16 s and d bosons between the U(5) and SU(3) limits: the lowest L = 4 level

In the interacting boson model of a nucleus, 16 bosons occupy one s and five d states. With n_d the number of d bosons, d̃_m = (−1)^m d_(−m) and T_k = [d† × d̃] coupled to rank k,
H = 12 n_d − Q·Q − 2 T₃·T₃, Q = d†s + s†d̃ − (√7/2) T₂,
in units of the quadrupole strength. Bound E, the lowest energy with angular momentum L = 4.

After allowing for any numerical error, bounds are rounded outwards (lower ones down, upper ones up), and gaps come from the printed numbers. In the pair matrices, diagonal elements are rounded down, and the others away from zero.

Q is a generator of SU(3), and Q·Q = C/2 − 3L(L + 1)/8, with the Casimir C = λ² + μ² + λμ + 3λ + 3μ. Also T₃·T₃ = τ(τ + 3)/2 − L(L + 1)/10, with τ the d bosons' seniority. So at L = 4, H = f − 0.5 C, with f = 12 n_d − τ(τ + 3) + 11.5, and E is at least the sum of the parts' minima. This L allows τ = 2, 3, 4, 5, 6, … with n_d = τ, τ + 2, …, and f is least at n_d = 16, τ = 16. With C ≤ 32·35 (at λ = 32, μ = 0), E ≥ −100.5 − 560 ≥ −660.50.

H is also a sum over 120 pairs, once one-body terms are shared among 15 partners. On the pair states (s², d²) of spin 0, (sd, d²) of spin 2 and d² of spin 4, the pair Hamiltonian, rounded so that its lowest eigenvalues can only fall, is [−0.6667, −4.4722; −4.4722, 2.96], [−1.9034, 3.7417; 3.7417, −1.59] and −0.54, with lowest eigenvalues ≥ −3.6792, −5.4917 and −0.54. So E ≥ 120·(−5.4917) ≥ −659.01. Fixing ⟨L·L⟩ = 20 gives −548.03. That optimum is no state, since its unrounded moments give Var(n_d) ≈ −17.

Squares of one-body operators can't be negative, so they can be subtracted from H first, as can any multiple of L·L − 20, which vanishes in this sector. The best choice, rounded, is O₁†·O₁ + 0.2848 (L·L − 20), with O₁ = −0.165 d†s − 0.639 s†d̃ − 0.856 (√7/2) T₂. The pair matrices become [−0.6374, −4.9437; −4.9437, 3.4072], [−2.5272, 2.4542; 2.4542, 0.2625] and −3.957, with lowest eigenvalues ≥ −3.9565, −3.9553 and −3.957. So E ≥ 120·(−3.957) ≥ −474.84. Unrounded, the bound is −474.69. Reoptimized, it falls to −522.17 without the squares of rank 2, while any other one kind can be left out to these digits.

The lowest L = 4 states of the three symmetry limits, and diagonalization (813 states), give upper bounds. The relaxations' moments are uncertified.
source | bound on E | ⟨n_d⟩ | ⟨n_d²⟩ | ⟨Q·Q⟩ | ⟨T₃·T₃⟩
U(5) vibrator | ≤ −114.49 | 2.00 | 4.00 | 132.50 | 3.00
O(6) γ-soft rotor | ≤ −272.74 | 7.35 | 58.20 | 354.98 | 3.00
SU(3) rotor | ≤ −450.57 | 10.43 | 112.46 | 552.50 | 11.62
diagonalization | ≤ −457.30 | 9.67 | 97.32 | 545.55 | 13.87
with squares (40 ms) | ≥ −474.69 | 9.94 | 105.60 | 546.99 | 23.48
pairs and L·L (20 ms) | ≥ −548.03 | 11.37 | 112.56 | 541.82 | 71.34
So −474.69 ≤ E ≤ −457.30, with the lower bound from the unrounded squares, which aren't printed. Relative to the quadrupole energy 545.55, the gaps are 37% for the separate Casimirs, 17% for pairs with ⟨L·L⟩ fixed and 3.2% with squares.

Two lower bounds and the upper bound, for even L up to 8:
L | Casimirs | with squares | E ≤
0 | −650.00 | −480.34 | −463.05
2 | −668.55 | −478.65 | −461.33
4 | −660.50 | −474.69 | −457.30
6 | −647.85 | −468.37 | −450.92
8 | −630.60 | −459.60 | −442.14
E(2) − E(0) lies between −15.60 and 19.01, so these bounds don't order the two.